Density-matrix conditions for 1,3,5-triazine in the extended Hubbard model

The molecule is C₃H₃N₃, with the SMILES c1ncncn1. Its six heavy atoms, numbered in that order, have one π orbital each, and the six bonds are 1–2–3–4–5–6 and 1–6. The Hamiltonian is H = −t Σ hᵢⱼ + Σ εᵢnᵢ + U Σ nᵢ↑nᵢ↓ + V Σ (nᵢ − 1)(nⱼ − 1), where hᵢⱼ = Σσ (c†ᵢσ cⱼσ + h.c.) hops along a bond. Here t = 1, U = 3 and V = 0.5 on the bonds, so energies are in units of t. The site energy εᵢ is −0.5 on nitrogens 2, 4 and 6, and 0 elsewhere.

We bound E₀, the lowest energy of this finite lattice model with six π electrons and any spin, by minimizing ⟨H⟩ under conditions that every two-electron density matrix obeys. The dual solutions are verified in interval arithmetic.

Bounds are rounded outwards (lower ones down, upper ones up). Gaps, gains and their percentages come from the printed numbers.

The Hückel levels are −2.266, −1.281 (twice), 0.781 (twice) and 1.766, so six free electrons close a shell below a gap of 2.062. The best determinant found, which breaks spin symmetry with |n↑ − n↓| up to 0.27, gives E₀ ≤ −5.7716 and a Lanczos vector of spin 0 over 400 determinants gives E₀ ≤ −6.3992, a correlation energy of 0.6276.

Averaged over spin rotations and the six permutations of the atoms that preserve H, the one- and two-electron density matrices have 80 distinct entries, which fix ⟨H⟩ and are tied by ⟨Σnᵢ⟩ = 6 and ⟨c†c(Σnᵢ − 6)⟩ = 0. Condition D asks for ⟨A†A⟩ ≥ 0 for every combination A of products cc, which gives blocks of 21 singlet and 15 triplet pairs. Alone, it lets all 15 electron pairs take the ground state of two electrons with the one-body terms divided by 5, after the products of charges are expanded. That energy is at least −1.1544 for a singlet and −1.0605 for a triplet, so E₀ ≥ 3 + 15×(−1.1544) = −14.3160. This puts 4.35 electrons in one orbital.

Q does the same for c†c†, and G for c†c less a constant, with 36 charge and 36 spin operators. T1 and T2 ask for ⟨A†A + AA†⟩ ≥ 0 with A made of ccc or of c†cc, in which three-electron terms cancel; T2 has 216 spin-½ and 90 spin-3/2 operators. Symmetry splits the blocks further.

conditions | largest block | seconds | E₀ ≥ | gap/correlation energy
DQ | 13 | 0.1 | −7.101 | 112%
DG | 20 | 0.2 | −6.537 | 22%
DQG | 20 | 0.2 | −6.5043 | 17%
DQG + T1 | 36 | 0.4 | −6.4238 | 3.9%
DQG + T2 terms within a bond | 22 | 0.3 | −6.5043 | 17%
DQG + T2 terms on any two atoms | 52 | 0.4 | −6.4571 | 9.2%
DQG + T1 + T2 | 112 | 1.8 | −6.4088 | 1.5%

The optima found violate the missing conditions by these lowest eigenvalues, for A with a unit vector of coefficients over distinct products of spin orbitals.

optimum | Q (singlet, triplet) | G (charge, spin) | T1 (spin ½, 3/2) | T2 (spin ½, 3/2)
D | −1.6, −1.6 | −3.5, −8.7 | −2.0, −2.0 | −8.7, −8.7
DQ | imposed | −0.23, −0.24 | −0.15, −0.11 | −0.38, −0.26
DG | −0.049, −0.0017 | imposed | −0.054, −0.024 | −0.069, −0.035
DQG | imposed | imposed | −0.021, −0.022 | −0.037, −0.028
DQG + T1 | imposed | imposed | imposed | −0.0018, −0.0013

A most violated T2 operator at the DQG optimum has 3%, 40% and 57% of its weight on one, two and three atoms. Of the 0.0955 that T1 and T2 gain together, T1 alone brings 84% and T2 within bonds 0%. Taking one block out of DQG lowers its unrounded bound by 0.344 for G's charge block, 0.179 for G's spin block, 0.031 for D's singlets and 0.031 for Q's singlets, and by under 0.001 for D's triplets or Q's triplets. Some of the uncertified optimal moments compare with the symmetry-averaged trial state's as follows.

moment | DQ | DQG | all five | trial state
⟨n₁⟩ | 0.931 | 0.913 | 0.911 | 0.910
⟨n₂⟩ | 1.069 | 1.087 | 1.089 | 1.090
⟨n₁↑n₁↓⟩ | 0.089 | 0.113 | 0.120 | 0.122
⟨n₂↑n₂↓⟩ | 0.158 | 0.200 | 0.210 | 0.212
⟨h₁₂⟩ | 1.179 | 1.203 | 1.213 | 1.216
⟨S₁·S₂⟩ | −0.362 | −0.276 | −0.263 | −0.262
natural occupation 2 | 1.869 | 1.883 | 1.885 | 1.890
natural occupation 3 | 1.869 | 1.883 | 1.885 | 1.890
natural occupation 4 | 0.130 | 0.117 | 0.114 | 0.110
natural occupation 5 | 0.130 | 0.117 | 0.114 | 0.110

As the electron number N varies, the first three rungs give these lower bounds.

N | best determinant | trial spin | E₀ ≤ | DQ | DG | DQG | last gap/correlation energy
4 | −5.684 | 1 | −6.018 | −6.481 | −6.197 | −6.152 | 40%
5 | −5.940 | 1/2 | −6.411 | −7.175 | −6.761 | −6.653 | 51%
6 | −5.7716 | 0 | −6.3992 | −7.101 | −6.537 | −6.5043 | 17%
7 | −3.440 | 1/2 | −3.911 | −4.675 | −4.458 | −4.153 | 51%
8 | −0.684 | 1 | −1.018 | −1.481 | −1.599 | −1.152 | 40%